The first gap of a non-separable two-dimensional optical lattice, without searching the zone

An atom in the infinite continuum has H = −(∂x² + 1.5∂y²) + V, of period 2π in each coordinate, with

V = −2.5 C₁ − 2 C₂ + C₃ + C₄
C₁ = cos x
C₂ = cos y
C₃ = cos x cos y
C₄ = cos 2y

All quantities are dimensionless, and Eₙ(k) is the nth Bloch level. Bound Δ = min E₂(k) − max E₁(k).

Bounds are rounded outwards (lower ones down, upper ones up). Percentages and bounds on Δ come from the printed numbers.

First compare with separable potentials. For factors in [−1, 1], a product falls short of 1 by at most the sum of their shortfalls, and is at most the mean of their squares. Both bounds are exact at the origin:

−1 + cos x + cos y ≤ C₃ ≤ 1/2 + (1/4) cos 2x + (1/4) cos 2y
V ≥ V₋ = −1 − 1.5 cos x − cos y + cos 2y
V ≤ V₊ = 0.5 − 2.5 cos x + 0.25 cos 2x − 2 cos y + 1.25 cos 2y

Their bands are sums of one-dimensional bands, whose edges are periodic or antiperiodic levels. Leaving out the constants:

axis | V₋: band 1 starts above | V₋: band 2 starts above | V₊: band 1 ends below
x | −0.709 | 0.629 | −1.360
y | −0.273 | 0.511 | −0.689

So E₁ ≤ 0.5 − 1.36 − 0.689 = −1.549 and, exciting along y, E₂ ≥ −1 − 0.709 + 0.511 = −1.198. That proves Δ ≥ 0.351.

Next put walls at x, y = ±π. Every Bloch state is allowed by free (Neumann) walls, and every state within hard (Dirichlet) walls obeys any Bloch condition. So at all k, E₂ is at least the second free level N₂, and E₁ at most the first hard level D₁. The box's states separate by parity. Term by term V ≥ −(2.5×1 + 2×1 + 1×1 + 1×1) = −6.5, and subdividing the cell proves V ≥ v = −3.63.

The factor cosⁿ(x/2) vanishes on the walls, and has ⟨−∂x²⟩ = n²/(8n − 4) and ⟨cos hx⟩ = n!²/[(n − h)!(n + h)!]. The product with n = 3 and 1 has kinetic energy 9/20 + 3/8, and ⟨C₁⟩ = 3/4, ⟨C₂⟩ = 1/2, ⟨C₃⟩ = 3/8 and ⟨C₄⟩ = 0. So D₁ ≤ −1.675, which with the bound from V₋ gives Δ ≥ 0.477.

N₂ is the least of the second all-even free level and the other parities' lowest ones. To see how one is bounded, take the lowest that is odd only in y.

function | kinetic energy t | mean square
f₁ = sin(y/2) | 0.375 | 1/2
f₂ = cos x sin(y/2) | 1.375 | 1/4
f₃ = sin(3y/2) | 3.375 | 1/2
f₄ = cos 2x sin(y/2) | 4.375 | 1/4
f₅ = cos x sin(3y/2) | 4.375 | 1/4
f₆ = cos 2x sin(3y/2) | 7.375 | 1/4
f₇ = sin(5y/2) | 9.375 | 1/2
f₈ = cos x sin(5y/2) | 10.375 | 1/4

C₁f₁ = f₂
C₂f₁ = −(1/2) f₁ + (1/2) f₃
C₃f₁ = −(1/2) f₂ + (1/2) f₅
C₄f₁ = −(1/2) f₃ + (1/2) f₇
Vf₁ = f₁ − 3 f₂ − 1.5 f₃ + 0.5 f₅ + 0.5 f₇
C₁f₂ = (1/2) f₁ + (1/2) f₄
C₂f₂ = −(1/2) f₂ + (1/2) f₅
C₃f₂ = −(1/4) f₁ + (1/4) f₃ − (1/4) f₄ + (1/4) f₆
C₄f₂ = −(1/2) f₅ + (1/2) f₈
Vf₂ = −1.5 f₁ + f₂ + 0.25 f₃ − 1.5 f₄ − 1.5 f₅ + 0.25 f₆ + 0.5 f₈

Orthogonal to f₁ and f₂, H ≥ t + v ≥ 3.375 − 3.63 = −0.255. So E = −1.59 is a lower bound if the Schur complement of H − E on f₁ and f₂ is nonnegative. Each other function lowers that by at most the product of its couplings over t + v − E, which leaves 1/2 × [[a, b], [b, c]], with
a = 2.965 − 2.25/1.335 − 0.125/2.335 − 0.25/7.335 ≥ 1.191
c = 1.9825 − 0.0625/1.335 − 2.25/2.335 − 0.03125/5.335 − 0.125/8.335 ≥ 0.951
|b| = |−1.5 + 0.375/1.335 + 0.375/2.335| ≤ 1.059
As a > 0 and ac ≥ b², this level is at least −1.59. That is no better than the −1.198 from V₋.

In large bases of sines and cosines, Ritz's method and a Schur complement, with V ≥ −3.63 on the omitted functions, give:

walls | first function | its energy | lowest level | second level
free | 1 | 0 | [−1.820, −1.819] | [0.627, 0.628]
free | sin(y/2) | 1.375 | [−0.91316, −0.91315] | –
free | sin(x/2) | 1.5 | [−0.167, −0.166] | –
free | sin(x/2) sin(y/2) | 3.125 | [1.024, 1.025] | –
hard | cos(x/2) cos(y/2) | −1.375 | [−1.72103, −1.72102] | –

So N₂ ≥ −0.91316, from the sin(y/2) level, D₁ ≤ −1.72102, and Δ ≥ 0.80786. Conversely, E₂ ≤ −0.91315 at k = (0, 1/2) and E₁ ≥ −1.72103 at (1/2, 1/2), so Δ ≤ 0.80788. Reflected in the walls, a box's states are Bloch states, and here the walls lose nothing within the precision. Smaller bases, with at least one function for each level, fall short of that upper bound on Δ as follows.

kinetic energy up to | free functions | N₂ ≥ | D₁ ≤ | Δ ≥ | relative shortfall | time
1 | 5 | −3.39 | −1.37 | −2.02 | 350% | 12 ms
2.5 | 10 | −1.75 | −1.37 | −0.38 | 147% | 38 ms
5 | 17 | −0.931 | −1.684 | 0.753 | 6.8% | 17 ms
10 | 33 | −0.9153 | −1.7170 | 0.8017 | 0.76% | 16 ms
20 | 60 | −0.91317 | −1.72100 | 0.80783 | 0.0062% | 22 ms

Moving one pair of walls to 0 and 2π gives N₂ ≥ −1.815 and D₁ ≤ −0.115 for x; N₂ ≥ −1.728 and D₁ ≤ −0.91 for y. Each of these fails to separate the bands.